Three-index conditions on a few orbitals: CHS₂ with C–S at 2 Å, (11e, 9o)

The model geometry is planar C2v, with these bond lengths in Å: each C–S 1.66; C–H 1.10. Angle: S1–C–S2 113°. From there C–S1 and C–S2 are set to 2 Å, the pieces moving rigidly. H is the Coulomb Hamiltonian of 11 electrons in the 9 natural orbitals of a ²B₂ CASSCF/cc-pVDZ solution, with 14 inner orbitals (7 a₁, 1 a₂, 1 b₁, 5 b₂) kept full. This finite model is defined by its integrals in double precision, and its lower bounds say nothing about the continuum.

Orbitals (C2v labels; main atomic weights):
1 (a₁): σ(C–S); S 3p 45%, C 2s 26%
2 (b₂): σ(C–S); S 3p 57%, C 2p 42%
3 (b₁): π(C–S); S 3p 64%, C 2p 36%
4 (a₁): nonbonding; S 3p 99%
5 (a₂): nonbonding π; S 3p 100%
6 (b₂): nonbonding; S 3p 100%
7 (b₁): π*(C–S); C 2p 63%, S 3p 36%
8 (a₁): σ*(C–S); S 3p 53%, C 2s 25%
9 (b₂): σ*(C–S); C 2p 52%, S 3p 41%

The determinant Φ with occupations |222221000⟩ and unpaired spins up lies at −833.3248 hartree. E is H's lowest doublet eigenvalue, in millihartree (mEh) from there, and −E will be called the correlation energy. On which orbitals must T1 and T2′ be imposed to mend the DQG lower bound?

Energy bounds are rounded outwards (lower ones down, upper ones up). The gaps and percentages that follow come from the printed numbers.

⟨H⟩ is linear in the one- and two-electron density matrices (the moments), so its minimum under conditions that every state obeys is a lower bound, here certified in interval arithmetic. The minimizing moments are called the optimum. With annihilators a, occupations n = a†a and their total N, ⟨B†B⟩ ≥ 0 for any linear combination B of monomials aa (D), a†a† (Q) or a†a (G). For aaa (T1) or a†aa (T2), the three-electron terms cancel in ⟨B†B + BB†⟩ ≥ 0. T2′ is ⟨B†B + CC†⟩ ≥ 0, where C is of type a†aa and B adds single annihilators to it. With S_z = S = 1/2, the sum rules are ⟨X(N↑ − 6)⟩ = ⟨X(N↓ − 5)⟩ = ⟨XS₊⟩ = 0 for X = 1 or a†a.

Full CI (1,524 ²B₂ functions) gives a state Ψ with the leading weights |222221000⟩ 0.750, |222112100⟩ 0.111, |220221200⟩ 0.025, |221112200⟩ 0.017, |121221110⟩ 0.012, |211221101⟩ 0.012 and occupations 1.944, 1.932, 1.894, 1.843, 1.843, 1.149, 0.263, 0.076, 0.056. Another doublet lies only about 4.5 mEh higher, so an optimum may resemble a mixture of states more than Ψ. Ψ proves E ≤ −164.27 and is numerically exact, so a lower bound's gap to that is its own slack. DQG gives E ≥ −188.0 in 1.1 s, a gap of 23.73 mEh, or 14% of the correlation energy.

Restricted to k orbitals, T1 and T2′ are matrices with one row for each operator, or C(2k,3) + 2k C(2k,2) + 2k rows. The DQG optimum, with (uncertified) occupations 1.929, 1.921, 1.856, 1.859, 1.696, 1.300, 0.271, 0.096, 0.072, violates them by over 10⁻⁵ on 4 of the 36 pairs, 35 of the 84 triples and 100 of the 126 quadruples of orbitals. An eigenvalue is the least value of a condition's mean square over B with coefficients of norm 1. Each line below adds the conditions on one of the most violated sets to DQG, or on all sets of a size at once, as separate matrices.
orbitals | rows | lowest eigenvalue | E ≥ | DQG gap closed
{3,7} | 32 | −0.0099 | −187.9 | 0.4%
{1,8} | 32 | −0.0031 | −188.0 | 0%
{3,5,7} | 116 | −0.017 | −187.7 | 1.3%
{1,3,7} | 116 | −0.016 | −187.9 | 0.4%
{3,7,8} | 116 | −0.012 | −187.9 | 0.4%
{1,3,5,7} | 288 | −0.022 | −187.4 | 2.5%
{3,5,6,7} | 288 | −0.019 | −187.5 | 2.1%
{3,5,7,8} | 288 | −0.018 | −187.6 | 1.7%
{3,5,7,9} | 288 | −0.018 | −187.6 | 1.7%
all pairs | 1152 | – | −187.9 | 0.4%

Now grow the best of those quadruples, 1 [σ(C–S)], 3 [π(C–S)], 5 [nonbonding π] and 7 [π*(C–S)], by adding each time the orbital that exposes the lowest eigenvalue. The DQG optimum violates T1 on the set. For B = a₇↓a₇↑a₃↓ (braces are anticommutators), {B†, B} = n₃↓n₇↑n₇↓ + (1−n₃↓)(1−n₇↑)(1−n₇↓) = 1 − n₃↓ − n₇↑ − n₇↓ + n₃↓n₇↑ + n₃↓n₇↓ + n₇↑n₇↓ has the mean 0.018 in Ψ, but −0.005 in that optimum.
The DQG optimum violates T2′ on the set. Take B₁ = a†₅↑a₅↓a₃↓, B₂ = a†₃↑a₇↓a₃↓ and B₃ = a†₁↑a₇↓a₁↓, with {B₁†, B₃} = 0.
rounded mean of | Ψ | DQG
{B₁†, B₁} = n₃↓(1−n₅↑)n₅↓ + (1−n₃↓)n₅↑(1−n₅↓) = n₅↑ − n₃↓n₅↑ + n₃↓n₅↓ − n₅↑n₅↓ | 0.0677 | 0.0890
{B₂†, B₂} = (1−n₃↑)n₃↓n₇↓ + n₃↑(1−n₃↓)(1−n₇↓) | 0.0154 | 0.0112
{B₃†, B₃} = (1−n₁↑)n₁↓n₇↓ + n₁↑(1−n₁↓)(1−n₇↓) | 0.0196 | 0.0098
{B₁†, B₂} = −[n₃↓ + (1−n₃↓)]a†₃↑a†₅↓a₇↓a₅↑ = −a†₃↑a†₅↓a₇↓a₅↑ | −0.0253 | −0.0334
{B₂†, B₃} = [n₇↓ + (1−n₇↓)]a†₁↑a†₃↓a₃↑a₁↓ = a†₁↑a†₃↓a₃↑a₁↓ | −0.0049 | −0.0093
For B = B₁ + 2B₂ + B₃, the last column gives ⟨B†B + BB†⟩ = 0.0890 + 4×0.0112 + 0.0098 − 4×0.0334 − 4×0.0093 = −0.0272, against 0.0281 in Ψ. With 288 rows on {1,3,5,7} (1.2 s), E ≥ −187.4: 2.5% of the DQG gap is closed.

Adding orbital 2, 4, 6, 8 or 9 would expose an eigenvalue of −0.012, −0.0041, −0.013, −0.015 or −0.0058, so 8 [σ*(C–S)] is next. The previous optimum violates T1 on the enlarged set. For B = a₈↓a₈↑a₁↓, {B†, B} = n₁↓n₈↑n₈↓ + (1−n₁↓)(1−n₈↑)(1−n₈↓) = 1 − n₁↓ − n₈↑ − n₈↓ + n₁↓n₈↑ + n₁↓n₈↓ + n₈↑n₈↓ has the mean 0.008 in Ψ, but −0.002 in that optimum.
The previous optimum violates T2′ on the enlarged set. Take B₁ = a†₃↑a₇↑a₁↓ and B₂ = a†₁↑a₈↑a₁↓.
rounded mean of | Ψ | optimum
{B₁†, B₁} = n₁↓(1−n₃↑)n₇↑ + (1−n₁↓)n₃↑(1−n₇↑) = n₃↑ − n₁↓n₃↑ + n₁↓n₇↑ − n₃↑n₇↑ | 0.0603 | 0.0591
{B₂†, B₂} = (1−n₁↑)n₁↓n₈↑ + n₁↑(1−n₁↓)(1−n₈↑) | 0.0237 | 0.0096
{B₁†, B₂} = −[n₁↓ + (1−n₁↓)]a†₁↑a†₇↑a₈↑a₃↑ = −a†₁↑a†₇↑a₈↑a₃↑ | 0.0229 | 0.0288
In the last column the cross term's size exceeds the Cauchy–Schwarz limit √(0.0591×0.0096) = 0.0238. For B = B₁ − 2B₂, ⟨B†B + BB†⟩ = 0.0591 + 4×0.0096 − 4×0.0288 = −0.0177, against 0.0635 in Ψ. With 580 rows on {1,3,5,7,8} (1.8 s), E ≥ −186.5: 6.3% of the DQG gap is closed.

Adding orbital 2, 4, 6 or 9 would expose an eigenvalue of −0.013, −0.0084, −0.017 or −0.012, so 6 [nonbonding] is next. The previous optimum violates T1 on the enlarged set. Take B₁ = a₇↓a₆↓a₁↓, B₂ = a₈↓a₅↓a₁↓ and B₃ = a₇↓a₅↓a₃↓.
rounded mean of | Ψ | optimum
{B₁†, B₁} = n₁↓n₆↓n₇↓ + (1−n₁↓)(1−n₆↓)(1−n₇↓) = 1 − n₁↓ − n₆↓ − n₇↓ + n₁↓n₆↓ + n₁↓n₇↓ + n₆↓n₇↓ | 0.0905 | 0.1091
{B₂†, B₂} = n₁↓n₅↓n₈↓ + (1−n₁↓)(1−n₅↓)(1−n₈↓) | 0.0126 | 0.0081
{B₃†, B₃} = n₃↓n₅↓n₇↓ + (1−n₃↓)(1−n₅↓)(1−n₇↓) | 0.0042 | 0.0027
{B₁†, B₂} = [n₁↓ + (1−n₁↓)]a†₆↓a†₇↓a₈↓a₅↓ = a†₆↓a†₇↓a₈↓a₅↓ | 0.0051 | 0.0143
{B₁†, B₃} = [n₇↓ + (1−n₇↓)]a†₁↓a†₆↓a₅↓a₃↓ = a†₁↓a†₆↓a₅↓a₃↓ | 0.0000 | 0.0081
{B₂†, B₃} = [n₅↓ + (1−n₅↓)]a†₁↓a†₈↓a₇↓a₃↓ = a†₁↓a†₈↓a₇↓a₃↓ | −0.0020 | −0.0047
For B = B₁ − 3B₂ − 4B₃, the last column gives ⟨B†B + BB†⟩ = 0.1091 + 9×0.0081 + 16×0.0027 − 6×0.0143 − 8×0.0081 − 24×0.0047 = −0.0382, against 0.1925 in Ψ.
The previous optimum violates T2′ on the enlarged set. Take B₁ = a†₃↑a₇↓a₆↓, B₂ = a†₇↑a₆↓a₃↓, B₃ = a†₁↑a₆↓a₁↓ and B₄ = a†₃↑a₆↓a₃↓.
rounded mean of | Ψ | optimum
{B₁†, B₁} = (1−n₃↑)n₆↓n₇↓ + n₃↑(1−n₆↓)(1−n₇↓) = n₃↑ − n₃↑n₆↓ − n₃↑n₇↓ + n₆↓n₇↓ | 0.7935 | 0.7136
{B₂†, B₂} = n₃↓n₆↓(1−n₇↑) + (1−n₃↓)(1−n₆↓)n₇↑ | 0.0956 | 0.1577
{B₃†, B₃} = (1−n₁↑)n₁↓n₆↓ + n₁↑(1−n₁↓)(1−n₆↓) | 0.0169 | 0.0152
{B₄†, B₄} = (1−n₃↑)n₃↓n₆↓ + n₃↑(1−n₃↓)(1−n₆↓) | 0.0263 | 0.0141
{B₁†, B₂} = [n₆↓ + (1−n₆↓)]a†₇↑a†₇↓a₃↓a₃↑ = a†₇↑a†₇↓a₃↓a₃↑ | −0.1445 | −0.1590
{B₁†, B₃} = −[n₆↓ + (1−n₆↓)]a†₁↑a†₇↓a₃↑a₁↓ = −a†₁↑a†₇↓a₃↑a₁↓ | 0.0000 | 0.0005
{B₁†, B₄} = −[(1−n₃↑)n₆↓ − n₃↑(1−n₆↓)]a†₇↓a₃↓ = (n₃↑ − n₆↓)a†₇↓a₃↓ | 0.0426 | 0.0203
{B₂†, B₃} = [n₆↓ + (1−n₆↓)]a†₁↑a†₃↓a₇↑a₁↓ = a†₁↑a†₃↓a₇↑a₁↓ | −0.0005 | −0.0025
{B₂†, B₄} = −[n₃↓n₆↓ − (1−n₃↓)(1−n₆↓)]a†₃↑a₇↑ = (1 − n₃↓ − n₆↓)a†₃↑a₇↑ | 0.0153 | 0.0314
{B₃†, B₄} = [n₆↓ + (1−n₆↓)]a†₁↓a†₃↑a₃↓a₁↑ = a†₁↓a†₃↑a₃↓a₁↑ | −0.0049 | −0.0097
For B = B₁ + 3B₂ − 5B₃ − 9B₄, the last column gives ⟨B†B + BB†⟩ = 0.7136 + 9×0.1577 + 25×0.0152 + 81×0.0141 − 6×0.1590 − 10×0.0005 − 18×0.0203 + 30×0.0025 − 54×0.0314 − 90×0.0097 = −0.1630, against 1.3207 in Ψ. With 1,024 rows on {1,3,5,6,7,8} (1.9 s), E ≥ −185.9: 8.8% of the DQG gap is closed.

Adding orbital 2, 4 or 9 would expose an eigenvalue of −0.013, −0.016 or −0.013, so 4 [nonbonding] is next. With 1,652 rows on {1,3,4,5,6,7,8} (3.6 s), E ≥ −184.4: 15% of the DQG gap is closed.

Adding orbital 2 or 9 would expose an eigenvalue of −0.015 or −0.015, so 2 [σ(C–S)] is next. With 2,496 rows on {1,2,3,4,5,6,7,8} (8.4 s), E ≥ −180.30: 32% of the DQG gap is closed.

Orbital 9 [σ*(C–S)] comes last. With 3,588 rows on {1,2,3,4,5,6,7,8,9} (18 s), E ≥ −167.31: 87% of the DQG gap is closed, and 3.04 mEh (1.9% of the correlation energy) is left.